Ground-state phase diagram of the Ising model on the honeycomb lattice

The infinite honeycomb lattice consists of the integer points (x, y) with x − y not divisible by 3, with metric R² = x² + xy + y². Each site has a spin σ = ±1, and H = Σ J σᵢσⱼ + Σ Y σᵢσⱼσₖσₗ, counting each pair once, with couplings labelled by symmetry class. Y acts on every image of the 4-site cluster (1,0), (2,0), (0,1), (0,2) (3 per site).

class | R² | example | pairs per site
1 | 1 | (1,0) to (0,1) | 3/2
2 | 3 | (2,0) to (0,1) | 3
3 | 4 | (−1,0) to (1,0) | 3/2

Bound the ground-state energy per site, E₀, for all real J₁, J₂, J₃ and Y.

With spatial averages C = ⟨σᵢσⱼ⟩ and U = ⟨σᵢσⱼσₖσₗ⟩, the energy per site is E = (3/2)J₁C₁ + 3J₂C₂ + (3/2)J₃C₃ + 3YU. An inequality that holds in every state of a small cluster can be averaged over all the cluster's symmetry images. That makes it a linear constraint on these moments in any configuration, periodic or not. Below, a, b, c, … are the values on a cluster's sites, in order, and brackets give the classes of their pairs.

On the equilateral triangle a (2,0), b (0,1), c (1,2) [all pairs in class 2], ⟨(a+b+c)²⟩ = 3 + 6C₂ ≥ 1, as the sum is odd, so L₁ = 1 + 3C₂ ≥ 0.
On the 4-site cluster a (1,0), b (2,0), c (0,1), d (0,2), add these lines, whose means follow the arrows:
  −ac → −C₁
  bd → C₃
  −abcd → −U
Over 2⁴ states the least sum is −1, so L₂ = 1 − C₁ + C₃ − U ≥ 0.
On the sites of L₂, add:
  ac → C₁
  −bd → −C₃
  −abcd → −U
Over 2⁴ states the least sum is −1, so L₃ = 1 + C₁ − C₃ − U ≥ 0.
On a (1,0), b (2,0), c (0,1), d (0,2) [ab, ac, cd in class 1; ad, bc in 2; bd in 3; abcd in U], ⟨(1−a)(1+b)(1−c)(1+d) + (1+a)(1−b)(1+c)(1−d)⟩ = 2 − 2C₁ − 4C₂ + 2C₃ + 2U, so L₄ = 1 − C₁ − 2C₂ + C₃ + U ≥ 0.
On the sites of L₄, ⟨(1−a)(1−b)(1+c)(1+d) + (1+a)(1+b)(1−c)(1−d)⟩ = 2 + 2C₁ − 4C₂ − 2C₃ + 2U, so L₅ = 1 + C₁ − 2C₂ − C₃ + U ≥ 0.
On the sites of L₄, ⟨(1−a)(1+b)(1+c)(1−d) + (1+a)(1−b)(1−c)(1+d)⟩ = 2 − 6C₁ + 4C₂ − 2C₃ + 2U, so L₆ = 1 − 3C₁ + 2C₂ − C₃ + U ≥ 0.
On the sites of L₄, ⟨(1−a)(1−b)(1−c)(1−d) + (1+a)(1+b)(1+c)(1+d)⟩ = 2 + 6C₁ + 4C₂ + 2C₃ + 2U, so L₇ = 1 + 3C₁ + 2C₂ + C₃ + U ≥ 0.
On a (1,0), b (2,0), c (0,1), d (2,1), e (0,2), add:
  de → C₂
  −(abcd + abce) → −2U
Over 2⁵ states the least sum is −1, so L₈ = 1 + C₂ − 2U ≥ 0.
On the sites of L₈, add:
  −(bd + ce) → −2C₁
  2de + ad + ae → 4C₂
  −(be + cd) → −2C₃
  −(abcd + abce) → −2U
Over 2⁵ states the least sum is −2, so L₉ = 1 − C₁ + 2C₂ − C₃ − U ≥ 0.
On the sites of L₈, add:
  bd + ce → 2C₁
  2de + ad + ae → 4C₂
  be + cd → 2C₃
  −(abcd + abce) → −2U
Over 2⁵ states the least sum is −2, so L₁₀ = 1 + C₁ + 2C₂ + C₃ − U ≥ 0.
On the regular hexagon a (1,0), b (2,0), c (0,1), d (2,1), e (0,2), f (1,2), add:
  abcd + abce + abdf + acef + bdef + cdef → 6U
Over 2⁶ states the least sum is −2, so L₁₁ = 1 + 3U ≥ 0.

These enclose a polytope with 8 vertices. As E is linear, its least value at a vertex bounds E₀ from below.

vertex | k with Lₖ = 0 | C₁ | C₂ | C₃ | U | E
I | 2, 3, 4, 5, 6, 8, 9 | 1 | 1 | 1 | 1 | (3J₁ + 6J₂ + 3J₃ + 6Y)/2
II | 2, 3, 4, 5, 7, 8, 10 | −1 | 1 | −1 | 1 | (6J₂ + 6Y − 3J₁ − 3J₃)/2
III | 1, 2, 4, 6, 7, 10, 11 | 1/3 | −1/3 | −1 | −1/3 | (J₁ − 2J₂ − 3J₃ − 2Y)/2
IV | 1, 3, 5, 6, 7, 9, 11 | −1/3 | −1/3 | 1 | −1/3 | (3J₃ − J₁ − 2J₂ − 2Y)/2
V | 4, 5, 6, 11 | 1/3 | 1/3 | 1/3 | −1/3 | (J₁ + 2J₂ + J₃ − 2Y)/2
VI | 4, 5, 7, 11 | −1/3 | 1/3 | −1/3 | −1/3 | (2J₂ − J₁ − J₃ − 2Y)/2
VII | 1, 2, 6, 8, 9, 10 | 1/3 | −1/3 | −1/3 | 1/3 | (J₁ − 2J₂ − J₃ + 2Y)/2
VIII | 1, 3, 7, 8, 9, 10 | −1/3 | −1/3 | 1/3 | 1/3 | (J₃ + 2Y − J₁ − 2J₂)/2

Periodic structures realize these:
I: σ = +1 everywhere.
II: σ = −1 only where x − y ≡ 1 mod 3 (2-site cell).
III: σ = −1 only where x − y ≡ 1, 2 mod 6 (4-site cell).
IV: σ = −1 only where x + y ≡ 0 mod 2 (4-site cell).
V: σ = +1 only at (0,1), with periods (3,0), (0,3) (6-site √3×√3 cell).
VI: σ = −1 only at (2,0), (0,1), with periods (3,0), (0,3) (6-site √3×√3 cell).
VII: σ = −1 only where y ≡ 0, 1 mod 4 (8-site cell).
VIII: σ = −1 only where 4x − y ≡ 1, 2, 4, 11 mod 12 (8-site cell).

As all 8 are realized, the bound is always exact. A realized vertex is a ground state wherever no adjacent vertex (in brackets) is lower, for example:
VI: 2J₂ + 4Y ≥ J₁ + J₃ (II), J₁ ≥ 2J₂ + J₃ (III), J₃ ≥ J₂ (IV), J₁ + J₃ ≥ 0 (V).
VII: J₁ + 4J₂ + 2J₃ + 2Y ≥ 0 (I), 4J₂ + 2Y ≥ 2J₁ + J₃ (II), J₃ + 2Y ≤ 0 (III), 2J₃ ≥ J₁ + 2Y (IV), J₃ ≥ J₁ (VIII).
VIII: 2J₁ + 4J₂ + J₃ + 2Y ≥ 0 (I), 4J₂ + 2Y ≥ J₁ + 2J₃ (II), J₁ ≥ 2J₃ + 2Y (III), J₃ ≥ 2Y (IV), J₁ ≥ J₃ (VII).

The last table starts from the box in which each moment has its own range, and admits the Lₖ by cluster size. It counts the region's vertices and those that a structure realizes. The searches whose results were kept took 0.2 s, with candidate clusters and inequalities already listed.

inequalities | vertices | realized | relative volume
none | 16 | 2 | 27.0
up to 3 sites | 16 | 2 | 18.0
up to 4 sites | 7 | 4 | 1.39
up to 5 sites | 7 | 6 | 1.06
up to 6 sites | 8 | 8 | 1.00